Handy–Bessis bounds for a linear rotor in the potential −25 cos²θ, with M = 1

A linear rigid rotor at an angle θ to a field has H = J² + V, with V = −25 cos²θ, in units of its rotational constant. Its angular momentum about the field is M = 1, and J is not truncated. Bound the lowest level of this sector, E₀.

Bounds, including derived ones, are rounded outwards (lower ones down, upper ones up). Widths and widening factors come from the printed numbers, and keep two significant digits.

Let z = cos θ, with a prime for d/dz. The lowest state has no node, so μₜ = ∫zᵗ Gψ dz, with G = (1 − z²)^(1/2), are the moments of a positive measure. For a test function Gh, (H − E)Gh = GR with
  R = (z² − 1)h″ + 4zh′ + (−25z² + 2 − E)h.
At E = E₀, ∫GRψ dz = 0. Taking h = zᵗ for even t gives
  −25μₜ₊₂ + [(t + 1)(t + 2) − E]μₜ − t(t − 1)μₜ₋₂ = 0
With μ₀ = 1, in terms of E alone,
  μ₂ = 0.08 − 0.04E
  μ₄ = (−26 − 14E + E²)/625
  μ₆ = (−1380 − 94E + 44E² − E³)/15625
  μ₈ = (−57780 + 6616E + 1808E² − 100E³ + E⁴)/390625
  μ₁₀ = (−3268200 + 784820E + 94504E² − 9408E³ + 190E⁴ − E⁵)/9765625

Their Hankel matrix must be positive, also when weighted by 1 − z². For instance,
  μ₄ − μ₂² = −0.048 − 0.016E ≥ 0
  μ₂μ₆ − μ₄² = (−3436 + 464E + 38E² − 18E³)/390625 ≥ 0
Where that fails, some h has R > 0, which the integral above forbids at E₀. At E = −10,
  h = z⁴ + 0.2
  h′ = 4z³
  h″ = 12z²
  R = −25z⁶ + 40z⁴ − 17z² + 2.4
R is positive for −1 < z < 1, with minimum 0.22 at z ≈ ±0.541. As h > 0 too, the local energy E + R/h exceeds E, and E₀ > −10 (Barta).
At E = −7.514,
  h = z⁸ + 1.6z⁶ + 3.65z⁴ + 2.96z² + 0.632
  h′ = 8z⁷ + 9.6z⁵ + 14.6z³ + 5.92z
  h″ = 56z⁶ + 48z⁴ + 43.8z² + 5.92
  R = −25z¹⁰ + 57.514z⁸ − 45.6276z⁶ + 14.9261z⁴ − 1.83856z² + 0.092848
R is positive for −1 < z < 1, with minimum 0.010 at z ≈ ±0.740. Also h > 0, so E₀ > −7.514.
At E = −6,
  h = −z⁴ − 0.5z² − 0.1
  h′ = −4z³ − z
  h″ = −12z² − 1
  R = 25z⁶ − 23.5z⁴ + 5.5z² + 0.2
R is positive for −1 < z < 1, with minimum 0.19 at z ≈ ±0.686. Here h < 0, so the local energy E + R/h is below E, and E₀ < −6.
At E = −7.48,
  h = −z⁸ − 2z⁶ − 4.1z⁴ − 3.41z² − 0.717
  h′ = −8z⁷ − 12z⁵ − 16.4z³ − 6.82z
  h″ = −56z⁶ − 60z⁴ − 49.2z² − 6.82
  R = 25z¹⁰ − 47.48z⁸ + 31.54z⁶ − 8.418z⁴ + 0.6982z² + 0.02284
R is positive for −1 < z < 1, with minimum 0.0019 at z ≈ ±0.529. Here h < 0, so the local energy E + R/h is below E, and E₀ < −7.48.
The table has the best bounds found as more moments are used, each with an exactly checked h. Diagonalization guides the search for E. The interval's width is relative to the first excitation energy in this sector, E₁ − E₀ ≈ 0.366.

moments up to | largest parity block | E₀ | width | seconds
z² | 1 | [−23.09, 2.06] | 69 | 0.02
z⁴ | 2 | [−15.86, −2.97] | 35 | 0.03
z⁶ | 2 | [−9.46, −6.45] | 8.2 | 0.03
z⁸ | 3 | [−7.73, −7.36] | 1.0 | 0.03
z¹⁰ | 3 | [−7.509, −7.484] | 0.068 | 0.04
z¹² | 4 | [−7.4941, −7.49294] | 0.0032 | 0.05
z¹⁴ | 4 | [−7.493411, −7.493372] | 1.1×10⁻⁴ | 0.04
z¹⁶ | 5 | [−7.4933889, −7.49338786] | 2.8×10⁻⁶ | 0.06

With moments up to z⁸: leaving out the matrix weighted by 1 − z² widens the interval to [−141.10, −7.36], by a factor of 360.

Let E* be the lowest level for M = 2. With test functions (1 − z²) h,
  R = (z² − 1)h″ + 6zh′ + (−25z² + 6 − E)h
  −25μₜ₊₂ + [(t + 2)(t + 3) − E]μₜ − t(t − 1)μₜ₋₂ = 0
  μ₂ = 0.24 − 0.04E
  μ₄ = (70 − 26E + E²)/625
  μ₆ = (1140 − 862E + 68E² − E³)/15625
At E = 0.3,
  h = z⁶ + 1.2z⁴ + 1.57z² + 0.555
  h′ = 6z⁵ + 4.8z³ + 3.14z
  h″ = 30z⁴ + 14.4z² + 3.14
  R = −25z⁸ + 41.7z⁶ − 19.21z⁴ + 2.654z² + 0.0235
R is positive for −1 < z < 1, with minimum 0.0094 at z ≈ ±0.574. Also h > 0, so E* > 0.3.
At E = 0.5,
  h = −z⁶ − 1.6z⁴ − 1.9z² − 0.686
  h′ = −6z⁵ − 6.4z³ − 3.8z
  h″ = −30z⁴ − 19.2z² − 3.8
  R = 25z⁸ − 31.5z⁶ + 11.1z⁴ − 0.7z² + 0.027
R is positive for −1 < z < 1, with minimum 0.015 at z ≈ ±0.193. Here h < 0, so the local energy E + R/h is below E, and E* < 0.5.
Moments up to z¹⁶ put E* in [0.42895697, 0.42895720], and E* − E₀ in [7.92234483, 7.92234610].